Adsorbed layer on the two-sublattice honeycomb lattice, with V₁, V₂, V₂′, V₃, ε_A and ε_B

The infinite two-sublattice honeycomb lattice consists of the integer points (x, y) with x − y ≡ 1 (type A) or 2 (type B) mod 3, with metric R² = x² + xy + y². Each site has an occupation n = 0 or 1, and H = Σ V nᵢnⱼ, counting each pair once, with couplings labelled by symmetry class. A particle also costs ε_A on type A and ε_B on type B. The particles model adatoms on the fcc (A) and hcp (B) hollows of a (111) face, ignoring any lower symmetry of the substrate.

class | R² | example | pairs per site
1 | 1 | (1,0) to (0,1), A–B | 3/2
2 | 3 | (1,0) to (0,2), A–A | 3/2
2′ | 3 | (2,0) to (0,1), B–B | 3/2
3 | 4 | (1,0) to (−1,0), A–B | 3/2

Bound the least energy per site E₀ at each coverage θ from 0 to 1, for (V₁, V₂, V₂′, V₃, ε_A, ε_B) = (4, 2, 1, −1, 0, 4), (10, −2, 3, 2, 9, 0), (8, 5, −1, 3, 0, 4), (12, 2, 5, 2, 1, 0), (20, 5, 10, 11, 0, 4) and (6, 4, 1, 3, 0, 0).

With spatial averages θ = ⟨n⟩ and P = ⟨nᵢnⱼ⟩, the energy per site is E = (3/2)V₁P₁ + (3/2)V₂P₂ + (3/2)V₂′P₂′ + (3/2)V₃P₃ + (1/2)ε_A θ_A + (1/2)ε_B θ_B. An inequality that holds in every state of a small cluster can be averaged over all the cluster's symmetry images. That makes it a linear constraint on these moments in any configuration, periodic or not. Below, a, b, c, … are the values on a cluster's sites, in order, and brackets give the classes of their pairs. Coexisting domains of two structures attain the chord between their points (θ, E). Kanamori's method proves a chord to be E₀ by writing E minus the chord as a sum of nonnegative terms. Overall θ = (θ_A + θ_B)/2.

For (4, 2, 1, −1, 0, 4), E = 2θ_B + 6P₁ + 3P₂ + (3/2)P₂′ − (3/2)P₃. A search of periodic cells suggests these structures, with moments (θ_A, θ_B, P₁, P₂, P₂′, P₃):
I: the empty lattice; (0, 0, 0, 0, 0, 0); θ = 0, E = 0
II: particles only at (1,0), with periods (3,0), (0,3) (6-site √3×√3 cell); (1/3, 0, 0, 0, 0, 0); θ = 1/6, E = 0
III: particles only at (1,0), (1,2), with periods (2,2), (−2,4) (8-site 2×2 cell); (1/4, 1/4, 0, 0, 0, 1/4); θ = 1/4, E = 1/8
IV: particles only where x + y ≡ 0 mod 2 (4-site cell); (1/2, 1/2, 1/6, 1/6, 1/6, 1/2); θ = 1/2, E = 2
V: vacancies only at (1,0), (1,2), with periods (2,2), (−2,4) (8-site 2×2 cell); (3/4, 3/4, 1/2, 1/2, 1/2, 3/4); θ = 3/4, E = 45/8
VI: the full lattice; (1, 1, 1, 1, 1, 1); θ = 1, E = 11

On the pair a (−1,0), b (1,0) [types BA; in class 3], L₁ = ⟨a(1−b)⟩ = θ_B − P₃ ≥ 0.
Chord I–II is exact, as E = (3/2)L₁ + (1/2)θ_B + 6P₁ + 3P₂ + (3/2)P₂′ ≥ 0.
On the centred triangle a (1,0), b (−1,1), c (0,1), d (0,2) [types AABA; ac, bc, cd in class 1; ab, ad, bd in 2], the integer N = a+b+c+d has ⟨N⟩ = 3θ_A + θ_B and ⟨N²⟩ = 3θ_A + θ_B + 6P₁ + 6P₂, so (N−1)(N−2) ≥ 0 gives L₂ = 1 − 3θ_A − θ_B + 3P₁ + 3P₂ ≥ 0.
Chord II–III is exact, as E − ((3/2)θ − 1/4) = (3/2)L₁ + (1/4)L₂ + (21/4)P₁ + (9/4)P₂ + (3/2)P₂′ ≥ 0.
On (−1,0), (1,0), (0,1) [types BAB; bc in 1; ac in 2′; ab in 3], (b+c−a)(b+c−a−1) ≥ 0 gives L₃ = θ_B + P₁ − P₂′ − P₃ ≥ 0.
On the centred triangle a (1,−1), b (1,0), c (2,0), d (0,1) [types BABB; ab, bc, bd in 1; ac, ad, cd in 2′], N = a+b+c+d has ⟨N⟩ = θ_A + 3θ_B and ⟨N²⟩ = θ_A + 3θ_B + 6P₁ + 6P₂′, so (N−1)(N−2) ≥ 0 gives L₄ = 1 − θ_A − 3θ_B + 3P₁ + 3P₂′ ≥ 0.
Chord III–IV is exact, as E − ((15/2)θ − 7/4) = (3/4)L₁ + L₂ + (3/4)L₃ + (3/4)L₄ ≥ 0.
On the sites of L₁, L₅ = ⟨b(1−a)⟩ = θ_A − P₃ ≥ 0.
On the sites of L₂, N = a+b+c+d has ⟨N⟩ = 3θ_A + θ_B and ⟨N²⟩ = 3θ_A + θ_B + 6P₁ + 6P₂, so (N−2)(N−3) ≥ 0 gives L₆ = 3 − 6θ_A − 2θ_B + 3P₁ + 3P₂ ≥ 0.
On the sites of L₄, N = a+b+c+d has ⟨N⟩ = θ_A + 3θ_B and ⟨N²⟩ = θ_A + 3θ_B + 6P₁ + 6P₂′, so (N−2)(N−3) ≥ 0 gives L₇ = 3 − 2θ_A − 6θ_B + 3P₁ + 3P₂′ ≥ 0.
Chord IV–V is exact, as E − ((29/2)θ − 21/4) = (1/2)L₁ + (3/4)L₃ + (1/4)L₅ + L₆ + (3/4)L₇ ≥ 0.
On (1,0), (0,2) [types AA; in class 2], L₈ = ⟨(1−a)(1−b)⟩ = 1 − 2θ_A + P₂ ≥ 0.
On (1,0), (0,1) [types AB; in class 1], L₉ = ⟨(1−a)(1−b)⟩ = 1 − θ_A − θ_B + P₁ ≥ 0.
On (2,0), (0,1) [types BB; in class 2′], L₁₀ = ⟨(1−a)(1−b)⟩ = 1 − 2θ_B + P₂′ ≥ 0.
Chord V–VI is exact, as E − ((43/2)θ − 21/2) = (1/4)L₁ + (5/4)L₃ + 3L₈ + (19/4)L₉ + (11/4)L₁₀ ≥ 0.

So at chemical potential μ the ground state has θ = 1/6 for 0 < μ < 3/2, θ = 1/4 for 3/2 < μ < 15/2, θ = 1/2 for 15/2 < μ < 29/2 and θ = 3/4 for 29/2 < μ < 43/2. A linear program at fixed θ also bounds E₀, starting from the range that the one-site moments leave each term alone (Fréchet's inequalities). The table gives its bound at the θ of II, III, IV and V as larger clusters are admitted, and the worst gap there, relative to the 5/4 by which IV beats a random arrangement with the same θ, which has E = 13/4.

θ | 1/6 | 1/4 | 1/2 | 3/4 | gap
each term alone (Fréchet) | 0 | 0 | 1/4 | 45/8 | 140%
plus L on ≤ 3 sites | 0 | 0 | 1/4 | 45/8 | 140%
plus L on ≤ 4 sites | 0 | 1/8 | 2 | 45/8 | 0

For (10, −2, 3, 2, 9, 0), E = (9/2)θ_A + 15P₁ − 3P₂ + (9/2)P₂′ + 3P₃. The candidates are:
I: θ = 0, E = 0
VII: particles only at (0,1), with periods (3,0), (0,3) (6-site √3×√3 cell); (0, 1/3, 0, 0, 0, 0); θ = 1/6, E = 0
VIII: particles on type A and vacancies on type B; (1, 0, 0, 1, 0, 0); θ = 1/2, E = 3/2
IX: vacancies only at (2,0), (0,1), with periods (3,0), (0,3) (6-site √3×√3 cell); (1, 1/3, 1/3, 1, 0, 1/3); θ = 2/3, E = 15/2
X: vacancies only at (0,1), with periods (3,0), (0,3) (6-site √3×√3 cell); (1, 2/3, 2/3, 1, 1/3, 2/3); θ = 5/6, E = 15
VI: θ = 1, E = 24

On (0,−1), (1,0), (0,1) [types AAB; bc in 1; ab in 2; ac in 3], (b+c−a)(b+c−a−1) ≥ 0 gives L₁₁ = θ_A + P₁ − P₂ − P₃ ≥ 0.
Chord I–VII is exact, as E = 3L₁₁ + (3/2)θ_A + 12P₁ + (9/2)P₂′ + 6P₃ ≥ 0.
Chord VII–VIII is exact, as E − ((9/2)θ − 3/4) = (3/4)L₄ + 3L₁₁ + (39/4)P₁ + (9/4)P₂′ + 6P₃ ≥ 0.
On the sites of L₁, L₁₂ = ⟨(1−a)(1−b)⟩ = 1 − θ_A − θ_B + P₃ ≥ 0.
Chord VIII–IX is exact, as E − (36θ − 33/2) = (3/4)L₄ + (39/4)L₉ + 3L₁₁ + 6L₁₂ + (9/4)P₂′ ≥ 0.
Chord IX–X is exact, as E − (45θ − 45/2) = (3/2)L₇ + (21/2)L₉ + 3L₁₂ + (3/2)(1 − θ_A) + 3(1 − P₂) ≥ 0.
Chord X–VI is exact, as E − (54θ − 30) = 15L₉ + (9/2)L₁₀ + 3L₁₂ + (9/2)(1 − θ_A) + 3(1 − P₂) ≥ 0.
So θ = 1/6 for 0 < μ < 9/2, θ = 1/2 for 9/2 < μ < 36, θ = 2/3 for 36 < μ < 45 and θ = 5/6 for 45 < μ < 54. At θ = 1/2 the linear program's bound, with Fréchet's inequalities always kept, drops from 3/2 to 9/8 without L₄. No other single L matters there.

For (8, 5, −1, 3, 0, 4), E = 2θ_B + 12P₁ + (15/2)P₂ − (3/2)P₂′ + (9/2)P₃. The candidates are:
I: θ = 0, E = 0
II: θ = 1/6, E = 0
XI: vacancies on type A and particles on type B; (0, 1, 0, 0, 1, 0); θ = 1/2, E = 1/2
XII: vacancies only at (1,0), (0,2), with periods (3,0), (0,3) (6-site √3×√3 cell); (1/3, 1, 1/3, 0, 1, 1/3); θ = 2/3, E = 6
XIII: vacancies only at (1,0), with periods (3,0), (0,3) (6-site √3×√3 cell); (2/3, 1, 2/3, 1/3, 1, 2/3); θ = 5/6, E = 14
VI: θ = 1, E = 49/2

Chord I–II is exact, as E = (3/2)L₃ + (1/2)θ_B + (21/2)P₁ + (15/2)P₂ + 6P₃ ≥ 0.
Chord II–XI is exact, as E − ((3/2)θ − 1/4) = (1/4)L₂ + (3/2)L₃ + (39/4)P₁ + (27/4)P₂ + 6P₃ ≥ 0.
Chord XI–XII is exact, as E − (33θ − 16) = (1/4)L₂ + (3/2)L₃ + (39/4)L₉ + 6L₁₂ + (27/4)P₂ ≥ 0.
Chord XII–XIII is exact, as E − (48θ − 26) = (5/2)L₆ + (9/2)L₉ + (9/2)L₁₂ + 8(1 − θ_B) + (3/2)(1 − P₂′) ≥ 0.
Chord XIII–VI is exact, as E − (63θ − 77/2) = (15/2)L₈ + 12L₉ + (9/2)L₁₂ + 13(1 − θ_B) + (3/2)(1 − P₂′) ≥ 0.
So θ = 1/6 for 0 < μ < 3/2, θ = 1/2 for 3/2 < μ < 33, θ = 2/3 for 33 < μ < 48 and θ = 5/6 for 48 < μ < 63. At θ = 1/2 the linear program's bound drops from 1/2 to 3/8 without L₂. No other single L matters there.

For (12, 2, 5, 2, 1, 0), E = (1/2)θ_A + 18P₁ + 3P₂ + (15/2)P₂′ + 3P₃. The candidates are:
I: θ = 0, E = 0
VII: θ = 1/6, E = 0
XIV: particles only where 4x − y ≡ 1, 7, 14 mod 15 (10-site cell); (2/5, 1/5, 0, 2/15, 0, 2/15); θ = 3/10, E = 1
XV: particles only where 4x − y ≡ 1, 4, 7, 14, 16 mod 21 (14-site √7×√7 cell); (4/7, 1/7, 0, 2/7, 0, 1/7); θ = 5/14, E = 11/7
VIII: θ = 1/2, E = 7/2
IX: θ = 2/3, E = 21/2
X: θ = 5/6, E = 20
VI: θ = 1, E = 32

Chord I–VII is exact, as E = (1/2)θ_A + 18P₁ + 3P₂ + (15/2)P₂′ + 3P₃ ≥ 0.
On the regular hexagon a (1,0), b (2,0), c (0,1), d (2,1), e (0,2), f (1,2) [types ABBAAB; ab, ac, bd, ce, df, ef in 1; ad, ae, de in 2; bc, bf, cf in 2′; af, be, cd in 3], N = a+b+c+d+e+f has ⟨N⟩ = 3θ_A + 3θ_B and ⟨N²⟩ = 3θ_A + 3θ_B + 12P₁ + 6P₂ + 6P₂′ + 6P₃, so (N−1)(N−2) ≥ 0 gives L₁₃ = 1 − 3θ_A − 3θ_B + 6P₁ + 3P₂ + 3P₂′ + 3P₃ ≥ 0.
Chord VII–XIV is exact, as E − ((15/2)θ − 5/4) = (1/4)L₄ + L₁₃ + (45/4)P₁ + (15/4)P₂′ ≥ 0.
On a (1,0), b (2,0), c (0,1), d (0,2), e (1,2) [types ABBAB; ab, ac, cd, de in 1; ad in 2; bc, be, ce in 2′; ae, bd in 3], N = a+b+c+d+e has ⟨N⟩ = 2θ_A + 3θ_B and ⟨N²⟩ = 2θ_A + 3θ_B + 8P₁ + 2P₂ + 6P₂′ + 4P₃, so (N−1)(N−2) ≥ 0 gives L₁₄ = 1 − 2θ_A − 3θ_B + 4P₁ + P₂ + 3P₂′ + 2P₃ ≥ 0.
Chord XIV–XV is exact, as E − (10θ − 2) = (1/2)L₂ + (3/2)L₁₄ + (21/2)P₁ + 3P₂′ ≥ 0.
Chord XV–VIII is exact, as E − ((27/2)θ − 13/4) = (3/4)L₁ + (9/4)L₃ + (1/4)L₄ + 3L₁₄ + 3P₁ ≥ 0.
On (1,0), (2,0), (0,1) [types ABB; ab, ac in 1; bc in 2′], (a+b+c−1)(a+b+c−2) ≥ 0 gives L₁₅ = 1 − θ_A − 2θ_B + 2P₁ + P₂′ ≥ 0.
Chord VIII–IX is exact, as E − (42θ − 35/2) = 3L₈ + 3L₉ + 3L₁₂ + (15/2)L₁₅ + (1 − θ_A) ≥ 0.
Chord IX–X is exact, as E − (57θ − 55/2) = (5/2)L₇ + 3L₈ + (21/2)L₉ + 3L₁₂ + (7/2)(1 − θ_A) ≥ 0.
Chord X–VI is exact, as E − (72θ − 40) = 3L₈ + 18L₉ + (15/2)L₁₀ + 3L₁₂ + (17/2)(1 − θ_A) ≥ 0.
So θ = 1/6 for 0 < μ < 15/2, θ = 3/10 for 15/2 < μ < 10, θ = 5/14 for 10 < μ < 27/2, θ = 1/2 for 27/2 < μ < 42, θ = 2/3 for 42 < μ < 57 and θ = 5/6 for 57 < μ < 72.

For (20, 5, 10, 11, 0, 4), E = 2θ_B + 30P₁ + (15/2)P₂ + 15P₂′ + (33/2)P₃. The candidates are:
I: θ = 0, E = 0
II: θ = 1/6, E = 0
XVI: particles only at (1,0), (0,2), with periods (3,0), (0,3) (6-site √3×√3 cell); (2/3, 0, 0, 1/3, 0, 0); θ = 1/3, E = 5/2
VIII: θ = 1/2, E = 15/2
IX: θ = 2/3, E = 71/3
X: θ = 5/6, E = 269/6
VI: θ = 1, E = 71

Chord I–II is exact, as E = 2θ_B + 30P₁ + (15/2)P₂ + 15P₂′ + (33/2)P₃ ≥ 0.
Chord II–XVI is exact, as E − (15θ − 5/2) = L₂ + (3/2)L₁₃ + 18P₁ + (21/2)P₂′ + 12P₃ ≥ 0.
Chord XVI–VIII is exact, as E − (30θ − 15/2) = (19/14)L₆ + (24/7)L₁₄ + (171/14)P₁ + (33/7)P₂′ + (135/14)P₃ ≥ 0.
Chord VIII–IX is exact, as E − (97θ − 41) = 2L₄ + (15/2)L₈ + 6L₉ + (33/2)L₁₂ + 9L₁₅ ≥ 0.
Chord IX–X is exact, as E − (127θ − 61) = 5L₇ + (15/2)L₈ + 15L₉ + (33/2)L₁₂ + 7(1 − θ_A) ≥ 0.
Chord X–VI is exact, as E − (157θ − 86) = (15/2)L₈ + 30L₉ + 15L₁₀ + (33/2)L₁₂ + 17(1 − θ_A) ≥ 0.
So θ = 1/6 for 0 < μ < 15, θ = 1/3 for 15 < μ < 30, θ = 1/2 for 30 < μ < 97, θ = 2/3 for 97 < μ < 127 and θ = 5/6 for 127 < μ < 157.

For (6, 4, 1, 3, 0, 0), E = 9P₁ + 6P₂ + (3/2)P₂′ + (9/2)P₃. The candidates are:
I: θ = 0, E = 0
VII: θ = 1/6, E = 0
XVII: particles only at (2,0), (0,1), with periods (3,0), (0,3) (6-site √3×√3 cell); (0, 2/3, 0, 0, 1/3, 0); θ = 1/3, E = 1/2
XI: θ = 1/2, E = 3/2
XII: θ = 2/3, E = 6
XIII: θ = 5/6, E = 25/2
VI: θ = 1, E = 21

Chord I–VII is exact, as E = 9P₁ + 6P₂ + (3/2)P₂′ + (9/2)P₃ ≥ 0.
Chord VII–XVII is exact, as E − (3θ − 1/2) = (1/2)L₁₃ + 6P₁ + (9/2)P₂ + 3P₃ ≥ 0.
On the rectangle a (0,−1), b (−1,0), c (1,0), d (0,1) [types ABAB; ab, cd in 1; ac in 2; bd in 2′; ad, bc in 3], N = a+b+c+d has ⟨N⟩ = 2θ_A + 2θ_B and ⟨N²⟩ = 2θ_A + 2θ_B + 4P₁ + 2P₂ + 2P₂′ + 4P₃, so (N−1)(N−2) ≥ 0 gives L₁₆ = 1 − 2θ_A − 2θ_B + 2P₁ + P₂ + P₂′ + 2P₃ ≥ 0.
Chord XVII–XI is exact, as E − (6θ − 3/2) = (3/2)L₁₆ + 6P₁ + (9/2)P₂ + (3/2)P₃ ≥ 0.
Chord XI–XII is exact, as E − (27θ − 12) = (3/2)L₂ + (9/2)L₉ + (3/2)L₁₀ + (9/2)L₁₂ + (3/2)P₂ ≥ 0.
Chord XII–XIII is exact, as E − (39θ − 20) = 2L₆ + 3L₉ + (3/2)L₁₀ + (9/2)L₁₂ + 5(1 − θ_B) ≥ 0.
Chord XIII–VI is exact, as E − (51θ − 30) = 6L₈ + 9L₉ + (3/2)L₁₀ + (9/2)L₁₂ + 9(1 − θ_B) ≥ 0.
So θ = 1/6 for 0 < μ < 3, θ = 1/3 for 3 < μ < 6, θ = 1/2 for 6 < μ < 27, θ = 2/3 for 27 < μ < 39 and θ = 5/6 for 39 < μ < 51.

The searches whose results were kept took 0.6 s.